An expectation value from energy bounds for a particle on the 3-sphere

(a) A particle on the unit 3-sphere has H = −∇² + V with V = 6 cos²θ − cos⁴θ (ħ²/2m = 1), where θ is the angle from a pole. E₀ is its lowest energy. Enclose ⟨cos²θ⟩₀, the average in the eigenstate of energy E₀.
(b) As in (a), with V = 6 cos²θ − 2 cos⁴θ.
(c) As in (a), with V = 6 cos²θ − 16 cos⁴θ.

Bounds are rounded outwards (lower ones down, upper ones up). Gaps and percentages come from the rounded numbers as printed.

(a) The ground state has no node, so work among functions of θ alone. Here ∇²ψ = ψ″ + 2ψ′ cot θ, with weight sin²θ. With c = cos θ ∈ [−1, 1], V = 6c² − c⁴.

If H + λO ≥ e, then E₀ + λ⟨O⟩₀ ≥ e. With an upper bound on E₀, each sign of λ bounds ⟨O⟩₀ from one side. Here O = c². Take ψ = 1 − 3c²/5 + 2c⁴/15, so that ψ′ = (6c/5 − 8c³/15) sin θ. Averaging over the normalized measure, ⟨cⁿ⁺²⟩/⟨cⁿ⟩ = (n + 1)/(n + 4) and odd moments vanish, so ⟨c²⟩ = 1/4, ⟨c⁴⟩ = 1/8, ⟨c⁶⟩ = 5/64, ⟨c⁸⟩ = 7/128, ⟨c¹⁰⟩ = 21/512 and ⟨c¹²⟩ = 33/1024. Then
  norm = ⟨4c⁸/225 − 4c⁶/25 + 47c⁴/75 − 6c²/5 + 1⟩ = 7/7200 − 1/80 + 47/600 − 3/10 + 1 = 5521/7200
  kinetic = ⟨−64c⁸/225 + 352c⁶/225 − 68c⁴/25 + 36c²/25⟩ = −7/450 + 11/90 − 17/50 + 9/25 = 19/150
  potential = ⟨−4c¹²/225 + 4c¹⁰/15 − 119c⁸/75 + 124c⁶/25 − 41c⁴/5 + 6c²⟩ = −11/19200 + 7/640 − 833/9600 + 31/80 − 41/40 + 3/2 = 5031/6400
and E₀ ≤ (19/150 + 5031/6400)/(5521/7200) = 52575/44168 < 1.1904. That decimal is used below.

For real W(θ), integrating ‖ψ′ + Wψ‖² by parts gives H = A†A + U, with A = d/dθ + W and U = V + div W − W², where div W = W′ + 2W cot θ. As A†A ≥ 0, H ≥ inf U, and a number lies under U if the difference can be written with no negative term.

With λ = 1, V becomes 7c² − c⁴. For W = (−2c³/15 − 41c/30) sin θ,
  div W = −4c⁴/5 − 76c²/15 + 41/30 and W² = −4c⁸/225 − 26c⁶/75 − 451c⁴/300 + 1681c²/900
  U = 4c⁸/225 + 26c⁶/75 − 89c⁴/300 + 59c²/900 + 41/30
  U − 41/30 = 4c⁸/225 + 26c⁶/75 − 89c⁴/300 + 59c²/900 = (7921/23600)c²(c² − 118/267)² + 4c⁸/225 + 781c⁶/70800 ≥ 0
so H + O ≥ 41/30 > 1.3666. Hence ⟨O⟩₀ ≥ (41/30 − 1.1904) = 661/3750 > 0.1762.

With λ = −1, V becomes 5c² − c⁴. For W = −c sin θ,
  div W = 1 − 4c² and W² = c² − c⁴
  U = 1
so H − O ≥ 1. Hence ⟨O⟩₀ ≤ (1 − 1.1904)/(−1) = 119/625 = 0.1904.

So 0.1762 ≤ ⟨cos²θ⟩₀ ≤ 0.1904, a gap of 6.7% of the observable's standard deviation (0.211). Numerically (uncertified) ⟨cos²θ⟩₀ ≈ 0.18539. On the same scale the lower bound misses it by 4.4%, and the upper by 2.4%.

(b) With c = cos θ ∈ [−1, 1], V = 6c² − 2c⁴.

Take ψ = 1 − 8c²/15 + 2c⁴/15, so that ψ′ = (16c/15 − 8c³/15) sin θ. Averaging over the normalized measure, ⟨cⁿ⁺²⟩/⟨cⁿ⟩ = (n + 1)/(n + 4) and odd moments vanish, so ⟨c²⟩ = 1/4, ⟨c⁴⟩ = 1/8, ⟨c⁶⟩ = 5/64, ⟨c⁸⟩ = 7/128, ⟨c¹⁰⟩ = 21/512 and ⟨c¹²⟩ = 33/1024. Then
  norm = ⟨4c⁸/225 − 32c⁶/225 + 124c⁴/225 − 16c²/15 + 1⟩ = 7/7200 − 1/90 + 31/450 − 4/15 + 1 = 1901/2400
  kinetic = ⟨−64c⁸/225 + 64c⁶/45 − 512c⁴/225 + 256c²/225⟩ = −7/450 + 1/9 − 64/225 + 64/225 = 43/450
  potential = ⟨−8c¹²/225 + 88c¹⁰/225 − 88c⁸/45 + 136c⁶/25 − 42c⁴/5 + 6c²⟩ = −11/9600 + 77/4800 − 77/720 + 17/40 − 21/20 + 3/2 = 22549/28800
and E₀ ≤ (43/450 + 22549/28800)/(1901/2400) = 25301/22812 < 1.1092. That decimal is used below.

With λ = 1, V becomes 7c² − 2c⁴. For W = −(5c/4) sin θ,
  div W = 5/4 − 5c² and W² = 25c²/16 − 25c⁴/16
  U = −7c⁴/16 + 7c²/16 + 5/4
  U − 5/4 = 7c²/16 − 7c⁴/16 = (7/16)c²(1 − c²) ≥ 0
so H + O ≥ 5/4 = 1.25. Hence ⟨O⟩₀ ≥ (5/4 − 1.1092) = 88/625 > 0.140.

With λ = −1, V becomes 5c² − 2c⁴. For W = −(3c/4) sin θ,
  div W = 3/4 − 3c² and W² = 9c²/16 − 9c⁴/16
  U = −23c⁴/16 + 23c²/16 + 3/4
  U − 3/4 = 23c²/16 − 23c⁴/16 = (23/16)c²(1 − c²) ≥ 0
so H − O ≥ 3/4 = 0.75. Hence ⟨O⟩₀ ≤ (3/4 − 1.1092)/(−1) = 449/1250 < 0.360.

So 0.140 ≤ ⟨cos²θ⟩₀ ≤ 0.360, a gap of 102% of the observable's standard deviation (0.216). Numerically (uncertified) ⟨cos²θ⟩₀ ≈ 0.1921. On the same scale the lower bound misses it by 24%, and the upper by 78%.

(c) With c = cos θ ∈ [−1, 1], V = 6c² − 16c⁴.

Take ψ = 1 + c²/4 + 3c⁴/2, so that ψ′ = (−6c³ − c/2) sin θ. Averaging over the normalized measure, ⟨cⁿ⁺²⟩/⟨cⁿ⟩ = (n + 1)/(n + 4) and odd moments vanish, so ⟨c²⟩ = 1/4, ⟨c⁴⟩ = 1/8, ⟨c⁶⟩ = 5/64, ⟨c⁸⟩ = 7/128, ⟨c¹⁰⟩ = 21/512 and ⟨c¹²⟩ = 33/1024. Then
  norm = ⟨9c⁸/4 + 3c⁶/4 + 49c⁴/16 + c²/2 + 1⟩ = 63/512 + 15/256 + 49/128 + 1/8 + 1 = 865/512
  kinetic = ⟨−36c⁸ + 30c⁶ + 23c⁴/4 + c²/4⟩ = −63/32 + 75/32 + 23/32 + 1/16 = 37/32
  potential = ⟨−36c¹² + 3c¹⁰/2 − 89c⁸/2 + 83c⁶/8 − 13c⁴ + 6c²⟩ = −297/256 + 63/1024 − 623/256 + 415/512 − 13/8 + 3/2 = −2915/1024
and E₀ ≤ (37/32 − 2915/1024)/(865/512) = −1731/1730 < −1.000. That decimal is used below.

With λ = 5, V becomes 11c² − 16c⁴. For W = (14c³/5 − 27c/40) sin θ,
  div W = 84c⁴/5 − 111c²/10 + 27/40 and W² = −196c⁸/25 + 581c⁶/50 − 6777c⁴/1600 + 729c²/1600
  U = 196c⁸/25 − 581c⁶/50 + 8057c⁴/1600 − 889c²/1600 + 27/40
  U − 129/200 = (c² − 1/16)²[(196/25)(c² − 19/28)² + 1/400] + (1/16)(c² − 1/2)² + 27/102400 ≥ 0
so H + 5O ≥ 129/200 = 0.645. Hence ⟨O⟩₀ ≥ (129/200 + 1)/5 = 329/1000 = 0.329.

With λ = −5, V becomes c² − 16c⁴. For W = (2c³/5 + 7c/2) sin θ,
  div W = 12c⁴/5 + 64c²/5 − 7/2 and W² = −4c⁸/25 − 66c⁶/25 − 189c⁴/20 + 49c²/4
  U = 4c⁸/25 + 66c⁶/25 − 83c⁴/20 + 31c²/20 − 7/2
  U + 88/25 = (c² − 3/4)²(4c⁴/25 + 72c²/25 + 3/100) + (1/20)(c² − 1/4)² ≥ 0
so H − 5O ≥ −88/25 = −3.52. Hence ⟨O⟩₀ ≤ (−88/25 + 1)/(−5) = 63/125 = 0.504.

So 0.329 ≤ ⟨cos²θ⟩₀ ≤ 0.504, a gap of 57% of the observable's standard deviation (0.306). Numerically (uncertified) ⟨cos²θ⟩₀ ≈ 0.4116. On the same scale the lower bound misses it by 27%, and the upper by 30%.